A moment hierarchy for spins 1 on a wheel of 10 with spokes to alternate sites

All 11 sites have spin s = 1. H = Σ J Sᵢ·Sⱼ over 15 bonds:
J = 1 on 1–2, 1–10, 1–11, 2–3, 3–4, 3–11, 4–5, 5–6, 5–11, 6–7, 7–8, 7–11, 8–9, 9–10, 9–11
It has 177,147 states and 10 site symmetries. Enclose its ground-state energy E₀.

Bounds are rounded outwards (lower ones down, upper ones up). Gaps and percentages come from the printed bounds.

Luttinger–Tisza. As a matrix, J + diag(μ) ⪰ 0 for μ = 3 on {1,3,5,7,9}, 2 on {2,4,6,8,10} and 5 on {11}. Then H + ½Σ μSᵢ² is a sum of squares, and E₀ ≥ −½Σ μ s(s+1) = −½(5×3×2 + 5×2×2 + 5×2) ≥ −30.000. With s² instead, unentangled states have ⟨H⟩ ≥ −15.000.

Or split H into solvable pieces and their symmetry images, and add up the minima. S(A) sums the spins on the sites A:
  S₁·S(2,10,11) ≥ −1×(3 + 1) = −4; likewise S₃·S(2,4,11), S₅·S(4,6,11), S₇·S(6,8,11) and S₉·S(8,10,11)
So E₀ ≥ −5×4 = −20. Luttinger–Tisza's optimum would make S₁·S(2,10,11) ≈ −6.0, below its minimum.

From above, couple spins of sizes a and b to c (a ⊗ b → c), step by step. In a coupled state Sᵢ acts as gᵢS(A) (projection theorem), with g = 1 at first. Joining A to B adds the energy K times the product S(A)·S(B), where K = Σ J gᵢgⱼ over the bonds between them:
  Align S(3,5) to 2: g = 1/2.
  Align S(6,8,11) to 3: g = 1/3.
  S(6,8,11) with S₇, 3 ⊗ 1 → 2: product (6 − 12 − 2)/2 = −4, K = 3×1×(1/3) = 1, energy −4; g scales by (12 − 4)/6 = 4/3 and −1/3.
  S(6,7,8,11) with S₁₀, 2 ⊗ 1 → 3: product (12 − 6 − 2)/2 = 2, K = 0, energy 0; g scales by (6 + 2)/12 = 2/3 and 1/3.
  S(6,7,8,10,11) with S₉, 3 ⊗ 1 → 2: product (6 − 12 − 2)/2 = −4, K = 2×1×(8/27) + 1×(1/3) = 25/27, energy −100/27; g scales by (12 − 4)/6 = 4/3 and −1/3.
  S₂ with S(6…11), 1 ⊗ 2 → 3: product (12 − 2 − 6)/2 = 2, K = 0, energy 0; g scales by (2 + 2)/12 = 1/3 and 2/3.
  S₁ with S(2,6…11), 1 ⊗ 3 → 2: product (6 − 2 − 12)/2 = −4, K = 1×(1/3) + 1×(8/27) + 1×(64/243) = 217/243, energy −868/243; g scales by (2 − 4)/6 = −1/3 and 4/3.
  S(1,2,6…11) with S₄, 2 ⊗ 1 → 3: product (12 − 6 − 2)/2 = 2, K = 0, energy 0; g scales by (6 + 2)/12 = 2/3 and 1/3.
  S(1,2,4,6…11) with S(3,5), 3 ⊗ 2 → 1: product (2 − 12 − 6)/2 = −8, K = 1×(8/27)×(1/2) + 2×1×(1/3)×(1/2) + 3×1×(512/2187)×(1/2) = 607/729, energy −4856/729.
So E₀ ≤ −4 − 100/27 − 868/243 − 4856/729 < −17.936, with S = 1.

Matrix-product states of spin 1 keeping 10, 30 and 100 multiplets (0.8 s) certify E₀ ≤ −19.033, −19.063 and −19.063. From below, minimize ⟨H⟩ over moments that obey ⟨O†O⟩ ≥ 0 for O in a growing span of operators, and two commutator conditions that any ground state meets. Quadratics are Sᵢ·Sⱼ, Sᵢ×Sⱼ and the symmetric traceless tensors SᵢᵃSⱼᵇ (also with i = j). Gaps are relative to the best trial energy, −19.063:
  the identity and the 11 spins, which is Luttinger–Tisza with the best μ (9 moments, <0.1 s): E₀ ≥ −30.000, gap 57%
  + quadratics on the 15 bonds (63 moments, <0.1 s): E₀ ≥ −19.692, gap 3.3%
  + quadratics on 35 pairs within distance 2 (157 moments, 0.1 s): E₀ ≥ −19.273, gap 1.1%
  + quadratics on all 55 pairs (189 moments, 0.2 s): E₀ ≥ −19.202, gap 0.73%
  + ⟨[H, Sᵢ·Sⱼ×Sₖ]⟩ = 0 (189 moments, 0.2 s): E₀ ≥ −19.191, gap 0.67%
  + ⟨[O†, [H, O]]⟩ ≥ 0 (189 moments, 0.5 s): E₀ ≥ −19.164, gap 0.53%
  + Sᵢ(Sⱼ·Sₖ) and Sᵢ·Sⱼ×Sₖ on connected sites (678 moments, 0.8 s): E₀ ≥ −19.084, gap 0.11%
So −1.7350 ≤ E₀/11 ≤ −1.7330. Entanglement gains at least −15 + 19.063 = 4.063, and the enclosure's width, 0.021, is 0.52% of that.

The quadratics gain 10.798 in reaching −19.202. That bound falls to −19.904 (7% of the gain lost) without Sᵢ·Sⱼ, falls to −22.978 (35% of the gain lost) without Sᵢ×Sⱼ and barely changes without the tensors.

Uncertified mean ⟨Sᵢ·Sⱼ⟩ in the last relaxation (trial state in brackets), for 50 of the 55 pairs:
  distance 1: −1.347 (−1.345) on 10 pairs like 1–2, −1.122 (−1.122) on 5 pairs like 1–11
  distance 2: 0.893 (0.894) on 5 pairs like 1–3, 0.775 (0.779) on 5 pairs like 1–5, 0.892 (0.894) on 5 pairs like 2–4, 0.920 (0.922) on 5 pairs like 2–11
  distance 3: −0.829 (−0.834) on 10 pairs like 1–4
  distance 4: 0.773 (0.779) on 5 pairs like 2–6
The pieces' gap of 4.9% arises as the trial state's unrounded correlations give S₁·S(2,10,11) ≈ −3.81 against −4.

With ⟨H⟩ at most the trial energy, quadratics and commutators certify that in any ground state ⟨Sᵢ·Sⱼ⟩, averaged over the 5 pairs like 1–11, is in [−1.144, −1.087], below the unentangled limit −1. Likewise 1.7 ≤ S(S+1) ≤ 2.6, so the total spin is 1. As no loop is frustrated, Lieb–Mattis agrees.